Matching powers in a factorization for a sech-type well in three-dimensional hyperbolic space

(a) A particle in three-dimensional hyperbolic space of curvature −1 has H = −∇² + V with V = −(33/4) sech²r + (15/4) sech⁴r − (41/4) sech⁶r − sech¹⁰r (ħ²/2m = 1), where r is the distance from a fixed point. E₀ is its lowest energy. Choose the factorization so as to cancel as much of V as possible. Does it give E₀ exactly?
(b) As in (a), with V = −(21/4) sech⁴r − 11 sech⁶r − 3 sech⁸r − sech¹⁰r.

Bounds are rounded outwards (lower ones down, upper ones up). Gaps and percentages come from the rounded numbers as printed.

(a) The ground state has no node, so work among radial states. Here ∇²ψ = ψ″ + 2ψ′ coth r, with weight sinh²r. Put y = sech²r ∈ (0, 1], so that y′ = −2y tanh r, tanh²r = 1 − y and V = −33y/4 + 15y²/4 − 41y³/4 − y⁵.

For real W(r), integrating ‖ψ′ + Wψ‖² by parts gives H = A†A + U, with A = d/dr + W and U = V + div W − W², where div W = W′ + 2W coth r. As A†A ≥ 0, E₀ ≥ inf U, and a number lies under U if the difference can be written with no negative term. Take W = (k + by + ay²) tanh r, and cancel the coefficients in U of
  y⁵: a² − 1 = 0, take a = 1
  y⁴: 2ab − a² = 2b − 1 = 0, so b = 1/2
  y³: −2ab + 2ak + b² + 5a − 41/4 = 2k − 6 = 0, so k = 3

With W = (3 + y/2 + y²) tanh r,
  div W = 6 + 3y − y²/2 + 5y³ and W² = 9 − 6y + 13y²/4 − 21y³/4 − y⁵
  U = 3y/4 − 3
  U + 3 = 3y/4 ≥ 0
so E₀ ≥ −3, though not with equality, as U isn't constant.

It pays to cancel less. For W = (29/10 + 8y²/5) tanh r,
  div W = 29/5 + 29y/10 − 16y²/5 + 8y³ and W² = 841/100 − 841y/100 + 232y²/25 − 232y³/25 + 64y⁴/25 − 64y⁵/25
  U = −261/100 + 153y/50 − 873y²/100 + 703y³/100 − 64y⁴/25 + 39y⁵/25
  U + 68/25 = (y − 3/4)²[(39/25)y(y − 11/156)² + 51/400 + 9071y/1560] + (49/1280 − 153y/6400) ≥ 0
so E₀ ≥ −68/25 = −2.72.

Upper bound. The mean energy of any trial state is at least E₀. Take ψ = φ = (sech r)^(7/2), so that ψ′/φ = −(7/2) tanh r. Averaging over the normalized φ², ⟨yⁿ⁺¹⟩/⟨yⁿ⟩ = (2n + 5)/(2(n + 4)), so ⟨y⟩ = 5/8, ⟨y²⟩ = 7/16, ⟨y³⟩ = 21/64 and ⟨y⁵⟩ = 429/2048. Then
  kinetic = ⟨49/4 − 49y/4⟩ = 49/4 − 245/32 = 147/32
  potential = ⟨−33y/4 + 15y²/4 − 41y³/4 − y⁵⟩ = −165/32 + 105/64 − 861/256 − 429/2048 = −14517/2048
and E₀ ≤ 147/32 − 14517/2048 = −5109/2048 < −2.494.

A more flexible state does better. Take ψ = (1 + 2y)φ with φ = (sech r)^(5/2), so that ψ′/φ = (−5/2 − 9y) tanh r. Averaging over the normalized φ², ⟨yⁿ⁺¹⟩/⟨yⁿ⟩ = (2n + 3)/(2(n + 3)), so ⟨y⟩ = 1/2, ⟨y²⟩ = 5/16, ⟨y³⟩ = 7/32, ⟨y⁴⟩ = 21/128, ⟨y⁵⟩ = 33/256, ⟨y⁶⟩ = 429/4096 and ⟨y⁷⟩ = 715/8192. Then
  norm = ⟨1 + 4y + 4y²⟩ = 1 + 2 + 5/4 = 17/4
  kinetic = ⟨25/4 + 155y/4 + 36y² − 81y³⟩ = 25/4 + 155/8 + 45/4 − 567/32 = 613/32
  potential = ⟨−33y/4 − 117y²/4 − 113y³/4 − 26y⁴ − 42y⁵ − 4y⁶ − 4y⁷⟩ = −33/8 − 585/64 − 791/128 − 273/64 − 693/128 − 429/1024 − 715/2048 = −61221/2048
and E₀ ≤ (613/32 − 61221/2048)/(17/4) = −21989/8704 < −2.526.

So −2.720 ≤ E₀ ≤ −2.526, a gap of 5.5% of the binding energy (3.53 below the continuum at 1). Numerically (uncertified) E₀ ≈ −2.5337. On the same scale the lower bounds −3.000 and −2.720 miss it by 13% and 5.3%, and the upper bounds −2.494 and −2.526 by 1.1% and 0.22%.

(b) Put y = sech²r ∈ (0, 1], so that y′ = −2y tanh r, tanh²r = 1 − y and V = −21y²/4 − 11y³ − 3y⁴ − y⁵.

Take W = (k + by + ay²) tanh r, and cancel the coefficients in U of
  y⁵: a² − 1 = 0, take a = 1
  y⁴: −a² + 2ab − 3 = 2b − 4 = 0, so b = 2
  y³: −2ab + 2ak + b² + 5a − 11 = 2k − 6 = 0, so k = 3

With W = (3 + 2y + y²) tanh r,
  div W = 6 + 3y + 4y² + 5y³ and W² = 9 + 3y − 2y² − 6y³ − 3y⁴ − y⁵
  U = 3y²/4 − 3
  U + 3 = 3y²/4 ≥ 0
so E₀ ≥ −3, though not with equality, as U isn't constant.

It pays to cancel less. For W = (7/3 + 7y/2) tanh r,
  div W = 14/3 + 7y/3 + 21y²/2 and W² = 49/9 + 98y/9 − 49y²/12 − 49y³/4
  U = −7/9 − 77y/9 + 28y²/3 + 5y³/4 − 3y⁴ − y⁵
  U + 14/5 = (y − 1/2)²[(1 − y)(15/2 + 5y + y²) + 283/1584] + (245/1584)(y − 57/70)² ≥ 0
so E₀ ≥ −14/5 = −2.8.

Upper bound. Take ψ = φ = sech⁴r, so that ψ′/φ = −4 tanh r. Averaging over the normalized φ², ⟨yⁿ⁺¹⟩/⟨yⁿ⟩ = 2(n + 3)/(2n + 9), so ⟨y⟩ = 2/3, ⟨y²⟩ = 16/33, ⟨y³⟩ = 160/429, ⟨y⁴⟩ = 128/429 and ⟨y⁵⟩ = 1792/7293. Then
  kinetic = ⟨16 − 16y⟩ = 16 − 32/3 = 16/3
  potential = ⟨−21y²/4 − 11y³ − 3y⁴ − y⁵⟩ = −28/11 − 160/39 − 128/143 − 1792/7293 = −5164/663
and E₀ ≤ 16/3 − 5164/663 = −1628/663 < −2.45.

So −2.80 ≤ E₀ ≤ −2.45, a gap of 9.7% of the binding energy (3.61 below the continuum at 1). Numerically (uncertified) E₀ ≈ −2.607. On the same scale the lower bounds −3.00 and −2.80 miss it by 11% and 5.3%, and the upper by 4.3%.